Free energy of the spin-½ XY antiferromagnet on the bow-tie lattice with two types of bond at T = 5

The infinite bow-tie lattice has sites A and B in each cell (x,y). With a bare letter meaning cell 0, the bonds of type 1 are the translates of A–A(1,0), A–B and A–B(−1,0); those of type 2 are the translates of A–B(0,−1) and A–B(−1,−1). Each site has Pauli matrices X, Y, Z, and H is the sum of XᵢXⱼ + YᵢYⱼ over bonds of type 1 and (1/2) XᵢXⱼ + (1/2) YᵢYⱼ over bonds of type 2. Bound f = −T ln tr e^(−H/T) per site.

Bounds are rounded outwards (lower ones down, upper ones up). Gaps and their scale Δ come from the printed numbers, and Δ is rounded up.

Cover the lattice with copies of a tile of N sites. The product of their Gibbs states gives Nf ≤ −T ln tr e^(−H_tile/T) + ⟨cut bonds⟩ (Gibbs–Bogoliubov).

The tile 1 = A, 2 = B has these levels, with Sᶻ = ΣZᵢ/2.
Sᶻ = 0: on ↑↓, ↓↑, [0, 2; 2, 0] gives −2, 2
Sᶻ = ±1: 0
The trace is e^(2/5) + 2 + e^(−2/5) ≈ 4.1621, and the cut bonds average zero, so f ≤ −3.5650.

The tile 1 = A, 2 = B, 3 = A(1,0), 4 = B(1,0), repeated by (2,0) and (0,1), has these levels.
Sᶻ = 0: on ↑↑↓↓, ↑↓↑↓, ↑↓↓↑, ↓↑↑↓, ↓↑↓↑, ↓↓↑↑, [0, 2, 0, 2, 0, 0; 2, 0, 2, 2, 0, 0; 0, 2, 0, 0, 2, 2; 2, 2, 0, 0, 2, 0; 0, 0, 2, 2, 0, 2; 0, 0, 2, 0, 2, 0] gives −4, −2√2, 2 − 2√3, 0, 2√2, 2 + 2√3
Sᶻ = ±1: on ↑↑↑↓, ↑↑↓↑, ↑↓↑↑, ↓↑↑↑, [0, 2, 0, 0; 2, 0, 2, 2; 0, 2, 0, 2; 0, 2, 2, 0] gives −2.962, −2, 0.622, 4.340
Sᶻ = ±2: 0
With them unrounded, the trace is e^(4/5) + 2e^(0.59) + e^(0.57) + 2e^(2/5) + e^(0.29) + … ≈ 18.436, so f ≤ −3.6428.

These are the bounds from the tiles found to keep the most squared coupling, with times that leave out that search.
N | bonds kept | f ≤ | time
2 | 1 of 5 | −3.5650 | <0.01 s
4 | 4 of 10 | −3.6428 | <0.01 s
6 | 7 of 15 | −3.6684 | 0.01 s
8 | 10 of 20 | −3.6811 | 0.03 s
10 | 13 of 25 | −3.6888 | 0.09 s
12 | 16 of 30 | −3.6939 | 1 s

Now order the sites by y, then x, then letter. Give each a shield, a few earlier sites, and let h be its bonds to earlier sites. By strong subadditivity, f is at least the mean over sites of ⟨h⟩ − T[S(site and shield) − S(shield)]. Each term alone is at least −T ln λmax(R), where R is e^(−h/T) traced over the site.
A has the earlier neighbours B(−1,0), A(−1,0), B(0,−1), B(−1,−1), and R spans 2.000 to 2.573. Its shield then grows by B(1,−1).
B has the earlier neighbour A, and R = 2.081. Its shield then grows by B(1,−1), B(0,−1), B(−1,0), B(2,−1).
So −(5/2) ln(2.573 × 2.081) gives f ≥ −4.20. The Markov entropy decomposition instead minimizes that mean over density matrices that agree wherever their images under H's symmetries overlap, with shields grown to k sites. Its gap to the best tiling's f ≤ −3.6939 is given relative to Δ = 0.300, the most that the best lower bound lets f lie below −T ln 2.
k | unknown averages | f ≥ | gap/Δ | time
1 | 66 | −3.8388 | 48% | 0.2 s
2 | 66 | −3.8138 | 40% | 0.2 s
3 | 66 | −3.7795 | 29% | 0.2 s
4 | 112 | −3.7745 | 27% | 0.2 s
5 | 467 | −3.7649 | 24% | 2 s

These are some uncertified averages in the density matrices that attain those bounds.
average | k = 1 | k = 2 | k = 5
⟨XX⟩ on A, A(1,0) | −0.127 | −0.164 | −0.148
⟨XX⟩ on A, B | −0.181 | −0.158 | −0.157
⟨XX⟩ on A, B(0,−1) | −0.173 | −0.145 | −0.085
⟨XX⟩ on B(−1,0), B(0,−1) | 0.444 | −0.054 | 0.009
⟨XX⟩ on B(−1,0), B(−1,−1) | 0.568 | 0.569 | 0.032
⟨XX⟩ on A(−1,0), B(0,−1) | 0.031 | 0.420 | 0.040
⟨XX⟩ on B(0,−1), B(−1,−1) | 0.465 | 0.045 | 0.030

With translations as the only lattice symmetry, k = 4 gives −3.7782. For comparison, the high-temperature series −T ln 2 − (7/4)T⁻¹ + (5/4)T⁻² + (139/96)T⁻³ is no bound. It is set beside the bounds on f here.
T | k = 4 ≥ | tiles ≤ | series
20 | −13.952 | −13.927 | −13.947
10 | −7.101 | −7.055 | −7.093
5 | −3.775 | −3.693 | −3.754
5/2 | −2.248 | −2.114 | −2.140
5/4 | −1.622 | −1.421 | −0.725